Bottom of the lowest band, from local energies, in an orthorhombic lattice with space group Pmna

A particle in the infinite continuum has H = −∇² + V, where

V = C₁ + 1.5 C₂ + 0.6 C₃
C₁ = cos y
C₂ = cos x cos z
C₃ = sin y sin z

The coordinates are the phases bᵢ·r of the cell's reciprocal basis, so ∇² = ∂x² + 1.5∂y² + 2∂z², with energies in units of ħ²b₁²/2m. Reciprocal vectors G = (h, j, l) have integer entries, and |G|² = h² + 1.5j² + 2l². Bound the least energy E₀, which is measured from V's mean.

Bounds are rounded outwards (lower ones down, upper ones up). Percentages come from the printed numbers.

Term by term V ≥ −(1×1 + 1.5×1 + 0.6×1) = −3.1, and subdividing the cell proves V ≥ v = −2.51. To improve on E₀ ≥ −2.51, write H = (∇ + ∇S)†·(∇ + ∇S) + ε, with S real and periodic. Here ε = V + ∇²S − |∇S|² is the local energy of exp(−S). The first term is nonnegative and annihilates exp(−S), so min ε ≤ E₀ ≤ max ε (Barta).

Build S from C₁, C₂ and C₃. Each symmetrized wave C below has −∇²C = tC, so its coefficient in ∇Cᵢ·∇Cⱼ is that in CᵢCⱼ times (tᵢ + tⱼ − t)/2.

wave | t | size at most
C₁ | 1.5 | 1
C₂ | 3 | 1
C₃ | 3.5 | 1
C₄ = cos 2x | 4 | 1
C₅ = cos x cos y cos z | 4.5 | 1
C₆ = cos 2y | 6 | 1
C₇ = sin 2y sin z | 8 | 1
C₈ = cos 2z | 8 | 1
C₉ = cos x sin y sin 2z | 10.5 | 1
C₁₀ = cos 2x cos 2z | 12 | 1
C₁₁ = cos 2y cos 2z | 14 | 1

C₁² = 1/2 + (1/2) C₆, so |∇C₁|² = 3/4 − (3/4) C₆
C₁C₂ = C₅, so ∇C₁·∇C₂ = 0
C₁C₃ = (1/2) C₇, so ∇C₁·∇C₃ = −(3/4) C₇
C₂² = 1/4 + (1/4) C₄ + (1/4) C₈ + (1/4) C₁₀, so |∇C₂|² = 3/4 + (1/4) C₄ − (1/4) C₈ − (3/4) C₁₀
C₂C₃ = (1/2) C₉, so ∇C₂·∇C₃ = −C₉
C₃² = 1/4 − (1/4) C₆ − (1/4) C₈ + (1/4) C₁₁, so |∇C₃|² = 7/8 − (1/8) C₆ + (1/8) C₈ − (7/8) C₁₁

For S = s₁C₁ + s₂C₂ + s₃C₃, ε has mean −0.75 s₁² − 0.75 s₂² − 0.875 s₃², and its terms include C₁ times 1 − 1.5 s₁, C₂ times 1.5 − 3 s₂ and C₃ times 0.6 − 3.5 s₃.

The coefficients 2/3, 0.5 and 6/35 would make ∇²S cancel V. Tuned for a term-by-term estimate, S = 0.41 C₁ + 0.5 C₂ + 0.17 C₃ gives
ε = −0.3388625 + 0.385 C₁ + 0.005 C₃ − 0.0625 C₄ + 0.1296875 C₆ + 0.10455 C₇ + 0.0588875 C₈ + 0.17 C₉ + 0.1875 C₁₀ + 0.0252875 C₁₁.
The waves add up to at most 1.1285 in size, so E₀ ≥ −1.468.

Tuned for the true minimum, S = 0.42 C₁ + 0.4 C₂ + 0.12 C₃ gives
ε = −0.2649 + 0.37 C₁ + 0.3 C₂ + 0.18 C₃ − 0.04 C₄ + 0.1341 C₆ + 0.0756 C₇ + 0.0382 C₈ + 0.096 C₉ + 0.12 C₁₀ + 0.0126 C₁₁.
At (0, π/2, 3π/2), ε ≈ −0.765, and subdivision proves −0.817 ≤ ε ≤ 0.68 everywhere.

Since min ε is concave in S, it can be maximized numerically, and then proved by subdivision. The listed waves join S in order of their terms' sizes in the last ε above. The shortfall is measured from the upper end of −0.48877 ≤ E₀ ≤ −0.48876, which Ritz's method and a Schur complement give in 639 fully symmetric functions (the ground state is positive, so it has that symmetry).

waves in S | rounded coefficients of C₁, C₂, C₃ | E₀ ≥ | relative shortfall | time
C₁, C₂ and C₃ | 0.43, 0.39, 0.12 | −0.816 | 67% | 69 ms
+ C₆, C₁₀ | 0.50, 0.46, 0.13 | −0.692 | 42% | 0.1 s
+ C₄, C₇, C₉ | 0.55, 0.46, 0.15 | −0.577 | 18% | 0.4 s
+ C₅, C₈, C₁₁ | 0.54, 0.47, 0.15 | −0.552 | 13% | 0.5 s
+ 11 more from the previous row's ε | 0.59, 0.49, 0.16 | −0.505 | 3.3% | 4.3 s
+ 22 more from the previous row's ε | 0.60, 0.49, 0.16 | −0.4927 | 0.81% | 1.4 s

Add one wave to C₁, C₂ and C₃ and optimize again, for six of the eight others. C₄ with a rounded coefficient of −0.020 gives E₀ ≥ −0.738 (removing 24% of the shortfall), C₆ with 0.019 gives −0.775 (13%), C₈ with 0.013 gives −0.753 (19%), C₉ with 0.0066 gives −0.805 (3.4%) and C₁₀ with 0.012 gives −0.746 (21%). C₇ removes little or nothing.

Second-order perturbation theory gives −1²×(1/2)/1.5 − 1.5²×(1/4)/3 − 0.6²×(1/4)/3.5 ≈ −0.5465, which is provably too low, by about 12% of |E₀|.